Magnetization steps of spins 1 on a pair of 8-rings joined through a linking site

All 17 sites have spin s = 1. H = Σ J Sᵢ·Sⱼ over 18 bonds:
J = 1 on the path 1–2–…–8, the path 9–10–…–16, 1–8, 1–17, 9–16, 9–17
Bound the lowest energy E(S) of each total spin. With M the total Sᶻ, which M are provably the ground state's in H − hM?

Bounds on E(S) are rounded outwards (lower ones down, upper ones up), and the largest ε is rounded up. Gaps, steps and percentages come from the printed numbers.

The polarized state has E(17) = 18×1 = 18. A magnon Σ uᵢS⁻ᵢ lowers this by ε if εuᵢ = Σⱼ J sⱼ(uᵢ − uⱼ). Here Σⱼ J sⱼ is 3 on {1,9} and 2 on {2…8,10…17}, which leads to ε(ε − 2)²(ε² − 4ε + 2)²(ε⁵ − 11ε⁴ + 42ε³ − 64ε² + 32ε − 2)(ε⁵ − 13ε⁴ + 62ε³ − 132ε² + 120ε − 34) = 0. The largest ε is just under 4.6624. With each spin split into 2s spins 1/2, magnons are bosons whose hard cores and SᶻSᶻ repulsion (J > 0) only raise the energy, so E(17 − k) ≥ 18 − 4.6624k, and ε is the saturation field.

For S = 5, split H − 2M into solvable pieces, whose minima add up to a lower bound. S(A) sums the spins on the sites A, and a ⊗ b → c gives the sizes of two spins and of their sum. M′ is a piece's own M:
  (1/3) S₁·S₂ − (1/3)M′ is least at 1 ⊗ 1 → 0: (1/3)×(−2) − (1/3)×0 = −2/3; likewise S₁·S₈, S₉·S₁₀ and S₉·S₁₆
  (1/3) S₁·S₁₇ − (1/3)M′ is least at 1 ⊗ 1 → 0: (1/3)×(−2) − (1/3)×0 = −2/3; likewise S₉·S₁₇
  S₂·S₃ − M′ is least at 1 ⊗ 1 → 0: −2 − 1×0 = −2; likewise S₇·S₈, S₁₀·S₁₁ and S₁₅·S₁₆
  S₃·S₄ − M′ is least at 1 ⊗ 1 → 0: −2 − 1×0 = −2; likewise S₆·S₇, S₁₁·S₁₂ and S₁₄·S₁₅
  S₄·S₅ − M′ is least at 1 ⊗ 1 → 0: −2 − 1×0 = −2; likewise S₅·S₆, S₁₂·S₁₃ and S₁₃·S₁₄
  (1/6) S₁·S(2,8) − (1/3)M′ is least at 1 ⊗ 2 → 1: (1/6)×(−3) − (1/3)×1 = −5/6; likewise S₉·S(10,16)
  (1/6) S₁·S(2,17) − (1/3)M′ is least at 1 ⊗ 2 → 1: (1/6)×(−3) − (1/3)×1 = −5/6; likewise S₁·S(8,17), S₉·S(10,17) and S₉·S(16,17)
  (1/3) S₁·S(2,8,17) is least at 1 ⊗ 3 → 2: (1/3)×(−4) = −4/3; likewise S₉·S(10,16,17)
Bonds in several pieces get their full J: 2×1/3 + 2×1/6 = 1 on 1–2, 1–17 (and bonds equivalent by symmetry). The pieces' fields total 6×1/3 = 2 on 1, 9, 17; 1 + 3×1/3 = 2 on 2, 8, 10, 16; 2×1 = 2 on 3…7, 11…15. The sum is −4×2/3 − 2×2/3 − 4×2 − 4×2 − 4×2 − 2×5/6 − 4×5/6 − 2×4/3 = −107/3, so at M = S, E(S) ≥ −107/3 + 2S.

A moment bound minimizes ⟨H⟩ requiring only ⟨O†O⟩ ≥ 0 for spin polynomials O of a given degree, and that S² acts as S(S+1) in the moments used. From degree 2 it also uses two facts about a sector's lowest state: ⟨[H, Sᵢ·Sⱼ×Sₖ]⟩ = 0, and ⟨[O, [H, O]]⟩ ≥ 0 for O = Σ c Sᵢ·Sⱼ. At S = 5 the sizes are 36 (<0.1 s) and 1690 (6 s) moments. Certified bounds on E(S), with the pieces retuned for each S:
S | multiplets | magnons ≥ | pieces ≥ | degree 1 ≥ | degree 2 ≥ | trial ≤
16 | 16 | 13.337 | 13.111 | −2.990 | 13.111 | 13.338
15 | 136 | 8.675 | 8.222 | −6.972 | 8.669 | 9.064
14 | 799 | 4.012 | 4.000 | −10.696 | 4.525 | 5.139
13 | 3604 | −0.650 | 0.000 | −14.163 | 0.651 | 1.339
12 | 13,192 | −5.312 | −4.000 | −17.373 | −2.959 | −2.212
11 | 40,528 | −9.975 | −8.000 | −20.326 | −6.306 | −5.546
10 | 106,828 | −14.637 | −12.000 | −23.024 | −9.389 | −8.610
9 | 245,242 | −19.300 | −16.000 | −25.466 | −12.204 | −11.447
8 | 495,312 | −23.962 | −19.500 | −27.654 | −14.750 | −13.989
7 | 885,768 | −28.624 | −21.667 | −29.588 | −17.023 | −16.322
6 | 1,406,886 | −33.287 | −23.667 | −31.270 | −19.019 | −18.339
5 | 1,983,696 | −37.949 | −25.667 | −32.703 | −20.735 | −20.144
4 | 2,469,624 | −42.612 | −26.000 | −33.889 | −22.166 | −21.598
3 | 2,677,704 | −47.274 | −26.000 | −34.831 | −23.309 | −22.833
2 | 2,448,816 | −51.936 | −26.000 | −35.534 | −24.159 | −23.740
1 | 1,730,787 | −56.599 | −26.000 | −36.001 | −24.664 | −24.440
0 | 625,992 | −61.261 | −26.000 | −34.927 | −24.316 | −23.965

Relative to the spectrum's width, about 18 + 24.44 = 42.44, the worst gaps to the trial energies are 88% for magnons (at S = 0), 13% for pieces (at S = 5), 38% for degree 1 (at S = 16) and 1.8% for degree 2 (at S = 10).

M = S is lowest wherever its trial energy − hS is below the lower bound − hS′ of every other spin S′. That proves these steps below saturation:
  M = 1 between h = 0 and −24.159 + 24.44 = 0.281
This, at 1/17 of the full M, spans 6.0% of the saturation field. With the upper and lower bounds swapped, the same test shows that S = 0 is never lowest at any h ≥ 0. The table leaves M = 2, 3, 4, 5, 6, 7, 8, 9, 10, 11, 12, 13, 14, 15 and 16 undecided. The graph is bipartite, so Lieb–Mattis gives S = 1 at h = 0 without any numerics.